Frustrating spins 1 on a pair of butterflies sharing a body site

All 7 sites have spin s = 1. H = Σ J Sᵢ·Sⱼ over 10 bonds:
J = 2 on 2–4, 2–5, 2–6, 2–7
J = 1 on 1–4, 1–5, 3–6, 3–7
J = x on 1–2, 2–3
As x rises from 0, bound the first point x* at which the ground state's total spin changes.

Bounds are rounded outwards (lower ones down, upper ones up), and the intercepts and slopes of the states' lines are rounded up. Percentages come from the printed bounds.

Write H = A + xB. For x ≤ 0, Lieb–Mattis applies to the sublattices {1,2,3} and {4,5,6,7}, of spins 3×1 = 3 and 4×1 = 4, so S = 1. Let E be the lowest energy with S = 1, and F that of the other 7 sectors. Certified diagonalization (<0.1 s) gives, at x = 0:
S | multiplets | energy ≥ | slope ⟨B⟩ ≤
0 | 36 | −13.073 | 1.760
1 | 91 | −15.536 | 1.883
2 | 105 | −14.143 | 1.613
3 | 84 | −12.182 | 1.058
4 | 49 | −9.541 | 0.336
The 3 sectors left out have energy ≥ −6.389.

Split B into solvable pieces, with S(…) summing spins:
  S₂·S(1,3) ≥ −1×(2 + 1) = −3
So B ≥ −3. By Weyl, F ≥ −14.143 − 3x while E's state at x = 0 gives E ≤ −15.535 + 1.883x, so x* ≥ 1.392/4.883 ≥ 0.285.

E and F are concave, so they lie above their chords and below their states' lines ⟨A⟩ + x⟨B⟩. The spin holds while one of E's lines is under F's chords, and has changed once one of F's lines is under E's chords. A coarse scan first finds the spin changed at x = 3, so start there.
x = 3: E ≥ −11.591 with line −7.544 − 1.348x, and F ≥ −13.192 (S = 3) with line −8.621 − 1.523x.
  −15.535 + 1.883x minus F's chord is −1.392 at 0 and 3.306 at 3, so x* ≥ 3×1.392/4.698 ≥ 0.88.
  −8.621 − 1.523x minus E's chord is 6.915 at 0 and −1.599 at 3, so x* ≤ 3×6.915/8.514 ≤ 2.44.
x = 2: E ≥ −12.001 with line −14.999 + 1.501x, and F ≥ −12.001 (S = 2) with line −12.444 + 0.223x.
  −14.999 + 1.501x minus F's chord is −0.856 at 0 and 0.004 at 2, so x* ≥ 2×0.856/0.86 ≥ 1.990.
  −12.444 + 0.223x minus E's chord is 0.003 at 2 and −0.184 at 3, so x* ≤ 2 + 1×0.003/0.187 ≤ 2.017.
x = 1.995: E ≥ −12.0076 with line −15.0067 + 1.5034x, and F ≥ −12.0012 (S = 2) with line −12.4546 + 0.2274x.
  [0, 1.995] is safe: at worst, at 1.995, −12.007 < −12.002.
  −15.0067 + 1.5034x minus F's chord is −0.006217 at 1.995 and 0.0011 at 2, so x* ≥ 1.995 + 0.005×0.006217/0.007317 ≥ 1.9992.
  −12.4546 + 0.2274x minus E's chord is 0.0012 at 2 and −0.1814 at 3, so x* ≤ 2 + 1×0.0012/0.1826 ≤ 2.0066.
x = 1.9996: E ≥ −12.0007 with line −15.0005 + 1.5003x, and F ≥ −12.0001 (S = 2) with line −12.4452 + 0.2227x.
  [1.995, 1.9996] is safe: at worst, at 1.9996, −12.0005 < −12.0001.
  −15.0067 + 1.5034x minus F's chord is −0.00040136 at 1.9996 and 0.0011 at 2, so x* ≥ 1.9996 + 0.0004×0.00040136/0.00150136 ≥ 1.9997.
  −12.4452 + 0.2227x minus E's chord is 0.0012 at 2 and −0.1861 at 3, so x* ≤ 2 + 1×0.0012/0.1873 ≤ 2.0065.
x = 1.9999: E ≥ −12.0002 with line −15.0001 + 1.5001x, and F ≥ −12.0001 (S = 2) with line −12.4446 + 0.2224x.
  −15.0067 + 1.5034x minus F's chord is −0.00040136 at 1.9996 and 0.00004966 at 1.9999, so x* ≥ 1.9996 + 0.0003×0.00040136/0.00045102 ≥ 1.9998.
  −12.4446 + 0.2224x minus E's chord is 0.0012 at 2 and −0.1864 at 3, so x* ≤ 2 + 1×0.0012/0.1876 ≤ 2.0064.

So 1.9998 ≤ x* ≤ 2.0064. The width is 0.33% of the lower end, and Weyl's bound reached 14% of that end. Classical spins start to cant near 1.33. Further diagonalization finds a ground state with S = 3 at x = 2.02 and 3; S = 5 at x = 5 and 10.